Onsager's lower bound for Md²⁹⁺

The mendelevium ion Md²⁹⁺ has 72 electrons and a fixed nucleus, with H = Σᵢ(−½∇ᵢ² − 101/rᵢ) + W (continuum, nonrelativistic, atomic units), where W sums 1/rᵢⱼ over 2556 pairs. Bound its lowest energy E by replacing W with a one-electron potential.

Bounds are rounded outwards (lower ones down, upper ones up). Gaps and percentages come from the printed numbers.

The Hartree–Fock determinant [Xe] 4f¹⁴ 5d⁴ ⁵D gives E ≤ −31686. Its repulsion, 9603, is a spherical Hartree energy of 10074 less X = 471 for exchange and self-interaction. Dropping W leaves hydrogenic shells with 2, 8, 18, 32 and 12 electrons, so E ≥ −101²(2/2 + 8/8 + 18/18 + 32/32 + 12/50) ≥ −43253.

Smear each electron into a unit cloud ∝ exp(−|x − xᵢ|²/s²). By Newton's theorem two clouds repel by at most 1/rᵢⱼ, and the 72 clouds minus any screening charge σ have positive Coulomb energy, a square that we drop. If σ is a sum of Gaussians with charges q and radii a,

W ≥ Σᵢu(rᵢ) − D,  u(r) = Σq erf(r/√(a² + s²))/r − 1/(√(2π)s),  D = ΣΣqq′/√(π(a² + a′²)).

The electrons are now independent, so E is at least the sum of the 72 lowest levels of −½∇² − 101/r + u, less D. One Gaussian, with q = 61.1, a = 0.17 and s = 0.045, makes u = 61.1 erf(r/√0.030925)/r − 1/(0.045√(2π)) and D = 61.1²/(0.17√(2π)) ≤ 8760.80. Sturm counts bound the levels from below, per electron: 1s² −4718.56, 2s² −908.48, 2p⁶ −903.90, 3s² −255.38, 3p⁶ −247.76, 3d¹⁰ −231.24, 4s² −101.73, 4p⁶ −96.55, 4d¹⁰ −85.37, 4f¹⁴ −66.13, 5s² −59.76, 5p⁶ −57.41, 5d⁴ −52.65, so E ≥ −24224.06 − 8760.80 ≥ −32985.

Mean radii run from 0.015 to 0.64, so let each electron take, at each r, the allowed s that makes u largest. Each row refits the parameters (the first four rows start from the later ones), and its gap is measured from −31686.

Gaussians in σ | total charge | allowed widths | E ≥ | gap | gap/X | seconds
1 | 61.1 | 0.045 | −32985 | 1299 | 2.76 | 0.8
5 | 71.94 | 0.037 | −32559 | 873 | 1.85 | 0.8
4 | 72.1 | 0.022, 0.069 | −32284 | 598 | 1.27 | 1
5 | 72.02 | 0.017, 0.039, 0.091 | −32214 | 528 | 1.12 | 2
1 | 57.9 | all | −32756 | 1070 | 2.27 | 0.7
2 | 67.7 | all | −32199 | 513 | 1.09 | 1
3 | 70.5 | all | −32150 | 464 | 0.985 | 3
4 | 71.8 | all | −32141 | 455 | 0.966 | 3
5 | 71.9 | all | −32140 | 454 | 0.964 | 3

Of the first row's gap, more Gaussians alone remove 33%, free widths alone 18%, and both 65%.

With the single width 0.037, (q, a) = (0.84, 0.038), (4.3, 0.046), (14.9, 0.089), (33.2, 0.23), (18.7, 0.48) gives D ≤ 9571.59 and, per electron, the lower bounds 1s² −4637.03, 2s² −859.56, 2p⁶ −846.69, 3s² −248.01, 3p⁶ −237.87, 3d¹⁰ −215.04, 4s² −92.06, 4p⁶ −86.82, 4d¹⁰ −75.96, 4f¹⁴ −60.25, 5s² −47.80, 5p⁶ −45.47, 5d⁴ −40.94, so E ≥ −22987.28 − 9571.59 ≥ −32559.

The last row's (q, a) = (1.6, 0.014), (5, 0.038), (13.9, 0.091), (33.3, 0.23), (18.1, 0.5) gives D ≤ 9899.68 (the unrounded sum of self-energies near 72.9, 262, 847, 1923, 261 and cross terms near 223, 273, 261, 65.3, 795, 806, 204, 2112, 559, 1236). At a few radii, with one term for each Gaussian and the smeared electron's self-energy last, adding the terms as rounded:

r | best s | u(r) | screened charge 101 − ru
0.01 | 0.010 | 94 + 141 + 171 + 163 + 41 − 40 = 570 | 95.3
0.02 | 0.013 | 69 + 130 + 168 + 163 + 41 − 31 = 540 | 90.2
0.05 | 0.022 | 31.8 + 89.3 + 152.9 + 160.1 + 40.7 − 18.1 = 456.7 | 78.2
0.1 | 0.035 | 16.0 + 49.7 + 118.6 + 152.1 + 40.2 − 11.4 = 365.2 | 64.5
0.2 | 0.059 | 8.0 + 25.0 + 68.9 + 127.6 + 38.5 − 6.8 = 261.2 | 48.8
0.5 | 0.15 | 3.20 + 10.00 + 27.80 + 65.93 + 29.84 − 2.66 = 134.11 | 33.9
1 | 0.36 | 1.60 + 5.00 + 13.90 + 33.27 + 17.71 − 1.11 = 70.37 | 30.6

Its lowest levels, beside those of the bare nucleus:

subshell | electrons | −101²/2n² | level ≥ | running sum
1s | 2 | −5101 | −4546.47 | −9092.94
2s | 2 | −1275 | −835.92 | −10764.78
2p | 6 | −1275 | −814.39 | −15651.12
3s | 2 | −567 | −242.46 | −16136.04
3p | 6 | −567 | −231.31 | −17523.90
3d | 10 | −567 | −209.96 | −19623.50
4s | 2 | −319 | −87.09 | −19797.68
4p | 6 | −319 | −81.65 | −20287.58
4d | 10 | −319 | −71.31 | −21000.68
4f | 14 | −319 | −56.85 | −21796.58
5s | 2 | −204 | −40.48 | −21877.54
5p | 6 | −204 | −38.02 | −22105.66
5d | 4 | −204 | −33.50 | −22239.66

So E ≥ −22239.66 − 9899.68 ≥ −32140, and the gap of 454 is 1.4% of the upper bound's size and 4.7% of the repulsion. Deleting each Gaussian in turn, without refitting, costs 71, 323, 1119, 2278 and 279.

Evaluating each step in the determinant splits the gap (uncertified):

source | first row | last row
smearing | 553 | 198
square: clouds about their spherical mean | 338 | 252
square: that mean minus σ | 342 | 1
the rest: orbital relaxation, mesh and rounding | 66 | 3

The hole energy, u minus the potential of σ, stands in for exchange. Per electron:

orbital | ⟨r⟩ | s there | exchange | hole energy | ratio
1s | 0.015 | 0.012 | −35.7 | −54.5 | 1.5
2s | 0.062 | 0.025 | −15.0 | −26.1 | 1.7
2p | 0.053 | 0.023 | −15.0 | −28.9 | 1.9
3s | 0.15 | 0.047 | −7.86 | −14.2 | 1.8
3p | 0.15 | 0.047 | −7.73 | −15.0 | 1.9
3d | 0.13 | 0.042 | −7.59 | −15.8 | 2.1
4s | 0.32 | 0.088 | −4.31 | −7.81 | 1.8
4p | 0.32 | 0.088 | −4.15 | −7.96 | 1.9
4d | 0.31 | 0.085 | −3.88 | −8.05 | 2.1
4f | 0.29 | 0.080 | −3.50 | −8.09 | 2.3
5s | 0.61 | 0.19 | −1.88 | −3.87 | 2.1
5p | 0.62 | 0.19 | −1.68 | −3.83 | 2.3
5d | 0.64 | 0.20 | −1.58 | −3.68 | 2.3

Summed over the determinant's electrons, hole energies overshoot exchange by 38, 106, 138, 136 and 25 in shells n = 1, 2, 3, 4 and 5. The gap is 14 times the 5d orbital's binding energy, 32.3, far too coarse for ionization energies.